Ground-state phase diagram of the 4-state Potts model on the triangular lattice

The infinite triangular lattice consists of the integer points (x, y), with metric R² = x² + xy + y². Each site has one of 4 colours s, and H = Σ J δ(sᵢ, sⱼ), counting each pair once, with couplings labelled by symmetry class.

class | R² | example | pairs per site
1 | 1 | (0,0) to (1,0) | 3
3 | 4 | (0,0) to (2,0) | 3

Bound the ground-state energy per site, E₀, for all real J₁ and J₃.

With spatial averages P = ⟨δ(sᵢ, sⱼ)⟩, the energy per site is E = 3J₁P₁ + 3J₃P₃. An inequality that holds in every state of a small cluster can be averaged over all the cluster's symmetry images. That makes it a linear constraint on these moments in any configuration, periodic or not. Below, a, b, c, … are the values on a cluster's sites, in order, and brackets give the classes of their pairs.

On the straight row a (0,0), b (1,0), c (2,0) [ab, bc in class 1; ac in 3], weights 1, −1, 1 give ⟨Σ N²⟩ = 3 − 4P₁ + 2P₃ ≥ 1, or L₁ = 1 − 2P₁ + P₃ ≥ 0. Here N is the total weight of the sites of one colour, and 4 integers with a given sum have the least Σ N² when as equal as possible.
On the 9-site cluster a (0,0), b (1,0), c (2,0), d (0,1), e (1,1), f (2,1), g (0,2), k (1,2), l (2,2), with [ab] for δ(a, b), add these lines, whose means follow the arrows:
  −([ab] + [ad] + [bc] + [be] + [cf] + [de] + [dg] + [ef] + [ek] + [fl] + [gk] + [kl]) − 3([ce] + [eg]) → −18P₁
  4[cg] + 3([ac] + [ag] + [cl] + [gl]) → 16P₃
  [bf] + [dk] − ([ae] + [el]) → 0, in a further class 2, with R² = 3
Over 4⁹ states the least sum is −8, so L₂ = 4 − 9P₁ + 8P₃ ≥ 0.
On a (1,−1), b (2,−1), c (0,0), d (1,0), e (2,0), f (0,1), g (1,1), k (2,1), l (0,2), m (1,2), add:
  −([ad] + [gm]) − 2[dg] − 3([de] + [df] + [eg] + [fg]) − 4([bd] + [cd] + [gk] + [gl]) → −32P₁
  6([bf] + [bk] + [ce] + [cl] + [el] + [fk]) + [ag] + [dm] → 38P₃
  2([bc] + [kl]) + [ae] + [af] + [em] + [fm] − 2([bg] + [cg] + [dk] + [dl]) → 0, in class 2
Over 4¹⁰ states the least sum is −14, so L₃ = 7 − 16P₁ + 19P₃ ≥ 0.

These, with the obvious P₁ ≥ 0, P₃ ≥ 0 and 1 − P₃ ≥ 0, enclose a polygon with 6 vertices. As E is linear, its least value at a vertex bounds E₀ from below.

vertex | k with Lₖ = 0 | P₁ | P₃ | E
I | 1 | 1 | 1 | 3J₁ + 3J₃
II | – | 0 | 0 | 0
III | – | 0 | 1 | 3J₃
IV | 1, 2 | 4/7 | 1/7 | (12J₁ + 3J₃)/7
V | 2, 3 | 20/43 | 1/43 | (60J₁ + 3J₃)/43
VI | 3 | 7/16 | 0 | 21J₁/16

Periodic structures realize these:
I: colour 1 everywhere.
II: colour 1 where x − y ≡ 0 mod 3; colour 2 for 1; otherwise colour 3 (3-site √3×√3 cell).
III: colour 1 at (0,0); colour 2 at (1,1); colour 3 at (0,1); otherwise colour 4, with periods (2,0), (0,2) (4-site 2×2 cell).
IV: colour 1 where 4x − y ≡ 0, 1, 2, 5, 6, 17, 18 mod 21; colour 2 for 3, 4, 7, 8, 9, 12, 13; otherwise colour 3 (21-site √21×√21 cell).

No structure was found for V or VI, so the bounds do not meet everywhere. At J₁ = −1, J₃ = 2, for example, VI and IV give −21/16 ≤ E₀ ≤ −6/7, a gap of 6.6% of the range of the realized vertices' energies, −6/7 to 6. A structure found away from the vertices narrows this gap. A realized vertex is a ground state wherever no adjacent vertex (in brackets) is lower:
I: J₁ ≤ 0 (III), J₁ + 2J₃ ≤ 0 (IV).
II: J₃ ≥ 0 (III), J₁ ≥ 0 (VI).
III: J₁ ≥ 0 (I), J₃ ≤ 0 (II).
IV: J₁ + 2J₃ ≥ 0 (I), 8J₁ + 9J₃ ≤ 0 (V).

The last table starts from the box in which each moment has its own range, and admits the Lₖ by cluster size. It counts the region's vertices and those that a structure realizes. The searches whose results were kept took 0.8 s.

inequalities | vertices | realized | relative area
none | 4 | 3 | 1.34
up to 3 sites | 4 | 3 | 1.01
up to 9 sites | 5 | 4 | 1.0001
up to 10 sites | 6 | 4 | 1.0000